Bounds on LiHe₂H⁶⁺ (line with spacings R, 3R/2 and R, R = 1.25 bohr) carried over from other molecules

Two electrons move in the continuum around fixed nuclei: Li, H, He(1) and He(2) lie on a line in that order, with spacings R, 3R/2 and R, where R = 1.25. In atomic units Ĥ = h₁ + h₂ + 1/r₁₂, with h = −∇²/2 − 3/r_Li − 1/r_H − 2/r_He(1) − 2/r_He(2). Energies omit the nuclear repulsion, 3/1.25 + 4/1.25 + 2/1.875 + 2/3.125 + 6/3.125 + 6/4.375 ≈ 10.598. The point group is C∞v, of whose rotations about the z axis only multiples of 45° are used to sort the states. How well do certified results for other charges and sizes bound the energy E of its lowest singlet and triplet, with no new integral?

Bounds are rounded outwards (lower ones down, upper ones up), with L/κ and its weighted sum rounded down and the cost of missing charge up. Percentages come from the printed numbers.

Let another molecule have the certified lower bound L, and fit on some of these centres when enlarged κ times. Scaling gives κT − ΣZ/r + 1/r₁₂ ≥ L/κ with its charges Z, where T is the kinetic energy. From a library of solved molecules of comparable charge and size, a linear program picks some, with weights w that use no more repulsion than Ĥ has (Σw ≤ 1), and leave a share t = 1 − Σwκ ≥ 0 of T. If charges totalling z are missing once w is rounded down, they and tT are bounded like a hydrogenic atom, which costs z²/t for singlets and 5z²/(8t) for triplets. Then E is at least Σ wL/κ less that cost. Each row names a molecule, its charges and the centres that it is put on, and κ is the first two centres' distance here over that in the molecule (rounded up if irrational). The linear program is run with molecules of up to two, three and then four centres, and a run is left out if it closes under a tenth of the remaining gap to the direct upper bound below.

singlets of diatomics | L | κ | Z at Li | Z at H | Z at He(1) | Z at He(2) | L/κ | w
LiHe³⁺ (3, 2) on Li, H | −8.896 | 1.25/2.5 = 0.5 | 3 | 2 | 0 | 0 | −17.792 | 0.426
BeLi⁵⁺ (4, 3) on Li, H | −16.677 | 1.25/2 = 0.625 | 4 | 3 | 0 | 0 | −26.684 | 0.049
BLi⁶⁺ (5, 3) on Li, He(1) | −24.434 | 3.125/2.5 = 1.25 | 5 | 0 | 3 | 0 | −19.548 | 0.08
B₂⁸⁺ (5, 5) on Li, He(1) | −29.508 | 3.125/2 = 1.5625 | 5 | 0 | 5 | 0 | −18.886 | 0.087
B₂⁸⁺ (5, 5) on Li, He(2) | −29.508 | 4.375/2 = 2.1875 | 5 | 0 | 0 | 5 | −13.490 | 0.136
C₂¹⁰⁺ (6, 6) on He(1), He(2) | −44.857 | 1.25/1.25 = 1 | 0 | 0 | 6 | 6 | −44.857 | 0.219
weighted sum |  | 0.9960625 | 2.989 | 0.999 | 1.989 | 1.994 | −23.7522 | 0.997

With z = 0.011 + 0.001 + 0.011 + 0.006 and t = 0.0039375, E ≥ −23.7522 − 0.2136 = −23.9658.

singlets of up to four centres | L | κ | Z at Li | Z at H | Z at He(1) | Z at He(2) | L/κ | w
Li₂H₂⁶⁺ (3, 1, 1, 3) on Li, H, He(1), He(2) | −12.430 | 1.25/1.25 = 1 | 3 | 1 | 1 | 3 | −12.430 | 0.5
Li₂H₂⁶⁺ (3, 1, 3, 1) on Li, H, He(1), He(2) | −12.993 | 1.25/1.25 = 1 | 3 | 1 | 3 | 1 | −12.993 | 0.5
weighted sum |  | 1 | 3 | 1 | 2 | 2 | −12.7115 | 1

No charge is missing, so E ≥ −12.7115. From above, the library's best singlet trial function for this shape, that of LiHeH₂⁵⁺ (3, 1, 2, 1) on Li, H, He(1), He(2), with κ = 1, has T ≤ 7.095, 1/r₁₂ ≤ 1.516 and Σ1/r ≥ 5.243 at Li, 1.761 at H, 0.674 at He(1) and 0.472 at He(2), so E ≤ 7.095 + (1.516 − 3·5.243 − 1.761 − 2·0.674 − 2·0.472) ≤ −11.171.

triplets of diatomics | L | κ | Z at Li | Z at H | Z at He(1) | Z at He(2) | L/κ | w
BLi⁶⁺ (5, 3) on Li, H | −21.731 | 1.25/1.5 = 5/6 | 5 | 3 | 0 | 0 | −26.078 | 4/15
BLi⁶⁺ (5, 3) on He(2), He(1) | −21.731 | 1.25/1.5 = 5/6 | 0 | 0 | 3 | 5 | −26.078 | 1/3
BLi⁶⁺ (5, 3) on Li, He(1) | −19.815 | 3.125/2.5 = 1.25 | 5 | 0 | 3 | 0 | −15.852 | 1/3
BLi⁶⁺ (5, 3) on He(2), H | −19.815 | 3.125/2.5 = 1.25 | 0 | 3 | 0 | 5 | −15.852 | 1/15
weighted sum |  | 1 | 3 | 1 | 2 | 2 | −21.9876 | 1

No charge is missing, so E ≥ −21.9876.

triplets of up to four centres | L | κ | Z at Li | Z at H | Z at He(1) | Z at He(2) | L/κ | w
LiH₃⁴⁺ (3, 1, 1, 1) on Li, H, He(1), He(2) | −7.911 | 1.25/1.5 = 5/6 | 3 | 1 | 1 | 1 | −9.494 | 1/6
Li₃H⁸⁺ (3, 3, 1, 3) on He(2), He(1), H, Li | −17.065 | 1.25/1 = 1.25 | 3 | 1 | 3 | 3 | −13.652 | 4/9
Li₃He⁹⁺ (3, 3, 2, 3) on He(2), He(1), H, Li | −18.867 | 1.25/1 = 1.25 | 3 | 2 | 3 | 3 | −15.094 | 1/9
BH₃⁶⁺ (5, 1, 1, 1) on Li, H, He(1), He(2) | −17.998 | 1.25/1.25 = 1 | 5 | 1 | 1 | 1 | −17.998 | 1/6
weighted sum |  | 1 | 3 | 1 | 2 | 2 | −12.3267 | 8/9

No charge is missing, so E ≥ −12.3267. From above, the library's best triplet trial function for this shape, that of LiHeH₂⁵⁺ (3, 1, 2, 1) on Li, H, He(1), He(2), with κ = 1, has T ≤ 6.483, 1/r₁₂ ≤ 0.331 and Σ1/r ≥ 3.302 at Li, 1.392 at H, 2.316 at He(1) and 1.054 at He(2), so E ≤ 6.483 + (0.331 − 3·3.302 − 1.392 − 2·2.316 − 2·1.054) ≤ −11.224.

Solving this system directly shows the losses. In brackets is each bound's distance from the direct upper bound, relative to the ionization energy (the ion's ground energy, from a separate trial function, less this level's upper bound: −6.427 + 11.390 = 4.963 for ¹Σ⁺, −6.427 + 11.388 = 4.961 for ³Σ⁺):

spin | direct enclosure | direct, without electron repulsion | carried lower bounds | carried upper bound
singlet | [−11.39467, −11.39079] | −12.868 (30%) | −23.9658 (253%), −12.7115 (27%) | −11.171 (4.4%)
triplet | [−11.388163, −11.388049] | −11.695 (6.2%) | −21.9876 (214%), −12.3267 (19%) | −11.224 (3.3%)